SU(3) electrons at fillings 1/2, 3/5 and 3/2 of the lowest Landau level, above a metal gate

Electrons with three degenerate flavours on the infinite plane are confined to the lowest Landau level, with ν particles per flux quantum. Lengths are in magnetic lengths ℓ, and energies in e²/ℓ. A metal plane at distance 0.5 gives each charge an opposite image. The pair potential is v(r) = 1/r − 1/√(r² + 1), with transform v̂(k) = 2π(1 − exp(−k))/k. We bound ε, the least interaction energy per particle less the uniform mean field, over all flavour states, in this projected model.

Bounds are rounded outwards: lower ones and their terms down, and upper ones (the trial states' energies) up. Gaps and percentages come from the printed numbers.

The guiding centres Rⱼ have a structure factor s = ⟨|Σⱼ exp(ik·Rⱼ)|²⟩/N ≥ 0, averaged over angles and without the mean density's peak. Write x = k² and [f] = ∫s f exp(−x/2) dx. A particle has on average aₘ = 2ν − 2(−1)ᵐ + [Lₘ] ≥ 0 partners of relative angular momentum m, with Laguerre's Lₘ(x). Swapping a pair's flavours gives −(−1)ᵐ, so the SU(3) generators' structure factor, also nonnegative, has moments [Lₘ]′ = 16/3 − (4/3)aₘ for even m and −16/3 + (2/3)aₘ for odd m. With U = v̂/(4π), ε = ε₀ + [U]/2, where ε₀ = −½∫U exp(−x/2) dx = −0.29882, rounded down. Since s ≥ 0, any W ≤ U has [W] ≤ [U], and any Y ≥ 0 has [Y] ≥ 0. A certificate is a W whose moment the constraints bound from below. Interval arithmetic proves each inequality for all x > 0.

ν = 1/2.
W = 0.27L₀ + 0.02L₁ = 0.29 − 0.02x ≤ U

x | 0.5 | 1 | 2 | 4 | 7 | 10 | 15
U | 0.3585 | 0.3161 | 0.2676 | 0.2162 | 0.1756 | 0.1514 | 0.1264
W | 0.2800 | 0.2700 | 0.2500 | 0.2100 | 0.1500 | 0.0900 | −0.0100

So [W] = 0.5 − 0.58ν + 0.27a₀ + 0.02a₁, and ε ≥ −0.29882 + 0.10500 = −0.19382.

ν = 3/5.
W = 0.258L₀ + 0.015L₁ = 0.273 − 0.015x ≤ U

x | 0.5 | 1 | 2 | 5 | 7 | 10 | 15
U | 0.3585 | 0.3161 | 0.2676 | 0.1997 | 0.1756 | 0.1514 | 0.1264
W | 0.2655 | 0.2580 | 0.2430 | 0.1980 | 0.1680 | 0.1230 | 0.0480

So [W] = 0.486 − 0.546ν + 0.258a₀ + 0.015a₁, and ε ≥ −0.29882 + 0.07920 = −0.21962.

ν = 3/2. No short certificate was found that gains much.

Upper bounds come from Hartree–Fock states with full flavours and one partly filled. Uniform occupation f of a flavour gives its particles fε₀.

State | ν = 1/2 | ν = 3/5 | ν = 3/2
uniform occupation | −0.1494 | −0.1792 | −0.249
stripes | −0.1676 (period 3.8) | −0.1933 (period 3.8) | −0.255 (period 3.8)
triangular Wigner crystal | −0.1698 | −0.1964 (of holes) | −0.255
triangular crystal of 2-particle bubbles | −0.1657 | −0.1901 (of holes) | −0.254

Optimized lower bounds follow, first from the pair constraints up to a given m, and last with one group of them left out.

Constraints | ν = 1/2 | ν = 3/5 | ν = 3/2 | Time
s ≥ 0 alone | −0.2989 | −0.2989 | −0.299 | –
m ≤ 1 | −0.1908 | −0.2190 | −0.299 | 0.05 s
m ≤ 3 | −0.1908 | −0.2190 | −0.299 | 0.05 s
m ≤ 5 | −0.1908 | −0.2188 | −0.299 | 0.07 s
m ≤ 7 | −0.1907 | −0.2186 | −0.299 | 0.09 s
m ≤ 11 | −0.1905 | −0.2186 | −0.299 | 0.1 s
m ≤ 15 | −0.1905 | −0.2186 | −0.299 | 0.2 s
m ≤ 19 | −0.1905 | −0.2186 | −0.299 | 0.2 s
m ≤ 18 without aₘ ≥ 0 | −0.2989 | −0.2989 | −0.299 | –
m ≤ 19 without the flavour channel | −0.1905 | −0.2186 | −0.299 | –

With gaps relative to the best trial energy:
At ν = 1/2, −0.1905 ≤ ε ≤ −0.1698 (12%); at maximal polarization, the pair constraints of the one partly filled flavour give ε ≥ −0.1885.
At ν = 3/5, −0.2186 ≤ ε ≤ −0.1964 (11%); at maximal polarization, the pair constraints of the one partly filled flavour give ε ≥ −0.2052.
At ν = 3/2, −0.299 ≤ ε ≤ −0.255 (17%); at maximal polarization, the pair constraints of the one partly filled flavour give ε ≥ −0.263.

The first amplitudes at the relaxations' optima are uncertified, and 0 means under 0.0005. They're left out for ν = 3/2.

m | 0 | 1 | 2 | 3 | 4 | 5 | 6 | 7
pseudopotential Vₘ | 0.341 | 0.0567 | 0.0226 | 0.0125 | 0.00808 | 0.00576 | 0.00436 | 0.00345
ν = 1/2: aₘ with pair constraints | 0 | 0 | 0.19 | 4.71 | 1.03 | 0 | 0 | 0
in the best trial state | 0 | 1.17 | 0 | 2.58 | 0 | 1.99 | 0 | 1.50
ν = 3/5: aₘ with pair constraints | 0 | 0 | 2.41 | 3.68 | 0 | 0 | 0 | 0
in the best trial state | 0 | 1.72 | 0 | 2.68 | 0 | 2.74 | 0 | 2.19